Pairing of 44 active spin-½ atoms in shells of a circular trap: quasi-spin bounds

Above five frozen levels, the model keeps five levels at ε = 0, 1, 2, 3, 4 (in model units), with room for 6, 7, 8, 9, 10 time-reversed pairs. Of the 44 spin-½ atoms, one in level 3 and one in level 4 stay unpaired (seniority 2), and their fixed energy 5 is left out. With p_j pairs in level j, and S₊ = Σ S_j₊ creating a pair in any state,
H = 2 p₂ + 4 p₃ + 6 p₄ + 8 p₅ − G S₊S₋, G = 0.5.
Bound the lowest energy E in this sector.

Bounds are rounded outwards (lower ones down, upper ones up), and the terms that go into them to the safe side. Gaps come from the printed numbers, unless stated otherwise.

Blocking leaves Ω = 6, 7, 7, 8, 10 places for 21 pairs. The levels are quasi-spins 3, 7/2, 7/2, 4, 5, with S_j₊S_j₋ = p_j(Ω_j − p_j + 1). The Fermi sea p = (6, 7, 7, 1, 0) gives E ≤ 48 − 0.5·(6·1 + 7·1 + 7·1 + 1·8) = 34. The total quasi-spin is ≤ 19, so its Casimir gives S₊S₋ ≤ 21·18 = 378 and E ≥ 48 − 0.5·378 = −141. The state φ that attains 378 fills each level to 21/38, and has energy (21/38)·170 − 189 ≤ −95.0.

Pair vibrations (RPA). Close the lowest three levels, with 20 pairs and energy 42. Let b = S_j₋/√Ω_j above and S_j₊/√Ω_j below. Then b†b is at most the number of excitations and [b, b†] ≤ 1, so Bogoliubov's sum of squares for true bosons, if stable, still bounds H from below. Give the bosons the coupling 0.045, and bound the other 0.455 of G by the Casimir. The modes solve
6/z + 7/(z − 2) + 7/(z − 4) + 8/(6 − z) + 10/(8 − z) = 1/0.045.
At z = 5.11 the left side is at most 1.18 + 2.26 + 6.31 + 8.99 + 3.47 < 1/0.045, so this chemical potential is stable, and the roots below that are ≤ 0.24, 2.36 and 4.82. Their shifts from the closed levels give the zero-point energy, and the extra pair counts at the chemical potential, so E ≥ 42 + 5.11 − (0.24 − 0) − (2.36 − 2) − (4.82 − 4) − 0.455·378 ≥ −126.3.

Schur complement. The state φ draws 21 of 38 places without replacement, so its energy variance is (21·17/37)·[1068/38 − (170/38)²] ≤ 78.08. Orthogonal to φ the quasi-spin is ≤ 18, so S₊S₋ ≤ 20·17 and H ≥ 48 − 0.5·340 = −122. With φ's energy rounded down, the lower root of (−95.06 − E)(−122 − E) = 78.08 gives E ≥ −124.7.

Barta. No off-diagonal element of H is positive, so E is at least the least local energy Hψ/ψ of any ψ > 0. With the amplitude Π x_j^p_j on each placement of the 21 pairs, Hψ/ψ = Σ 2ε_j p_j − G[21 + (Σ p_j/x_j)(Σ (Ω_j − p_j) x_j)]. For x = 1, 0.913, 0.832, 0.747, 0.663, the five lowest of the 2,891 fillings p and the highest are
(0, 0, 3, 8, 10): 140 − 0.5·(21 + 29.3983·15.719) ≥ −101.56
(3, 0, 0, 8, 10): 128 − 0.5·(21 + 28.7925·15.215) ≥ −101.54
(0, 1, 2, 8, 10): 138 − 0.5·(21 + 29.292·15.638) ≥ −101.54
(2, 1, 0, 8, 10): 130 − 0.5·(21 + 28.888·15.302) ≥ −101.53
(1, 0, 2, 8, 10): 136 − 0.5·(21 + 29.1964·15.551) ≥ −101.52
(0, 6, 7, 8, 0): 88 − 0.5·(21 + 25.695·13.543) ≥ −96.50
So E ≥ −101.56.

Two-level pieces. Write H as a sum of four pieces, each with one step of the spectrum and a share of G, so that E is at least the sum of their minima. With q pairs above level k, a piece is tridiagonal in q, for two quasi-spins that Perron–Frobenius makes maximal.
k | piece | quasi-spins | q | lowest ≥
1 | 2 q − 0.095 S₊S₋ | 3, 16 | 15 to 21 | −1.86
2 | 2 q − 0.135 S₊S₋ | 13/2, 25/2 | 8 to 21 | −25.07
3 | 2 q − 0.145 S₊S₋ | 10, 9 | 1 to 18 | −36.67
4 | 2 q − 0.125 S₊S₋ | 14, 5 | 0 to 10 | −37.80
Piece 1 has diagonal (3.78, 5.21, 7.02, 9.21, 11.78, 14.73, 18.06) and off-diagonal −0.095·(√1632, √2720, √3240, √3192, √2600, √1512). Shifted by 1.86, its pivots are 5.64, 4.46, 3.37, 2.40, 1.66, 2.42, 14 > 0.
Summing all four, E ≥ −101.40.

The projected BCS state (S₁₊ + 0.9 S₂₊ + 0.81 S₃₊ + 0.73 S₄₊ + 0.66 S₅₊)²¹|blocked⟩/21! has a squared norm of about 2373598, the t²¹ coefficient of (1 + t)⁶ (1 + 0.81 t)⁷ (1 + 0.6561 t)⁷ (1 + 0.5329 t)⁸ (1 + 0.4356 t)¹⁰. It has ⟨p⟩ ≈ 4.00, 4.33, 3.96, 4.10, 4.61 and, from unrounded values, Σ 2ε_j⟨p_j⟩ ≤ 85.968 and ⟨S₊S₋⟩ ≥ 370.1914, so E ≤ 85.968 − 0.5·370.1914 ≤ −99.127. Barta's least and greatest local energies Hψ/ψ for a converged ψ > 0 (2,891 components, 80 ms) give −99.131 ≤ E ≤ −99.130, with ⟨p⟩ ≈ 4.01, 4.34, 3.97, 4.10, 4.58. That upper bound is a gain of 133.13 on the sea, of which this projected state misses 0.0023%.

The column G = 0.5 gives the gap from each lower bound above to −99.130, as a share of that gain. The other two use their own gains, and retuned, unrounded bounds.
method | G = 0.125 | G = 0.5 | G = 2 | time
Casimir | 236% | 31% | 6.9% | <1 ms
bosons | 123% | 20% | 4.6% | 0.1 s
Schur | 214% | 19% | 0.21% | <1 ms
Barta | 40% | 1.8% | 0.092% | 70 ms
two-level pieces | 42% | 1.7% | 0.088% | 60 ms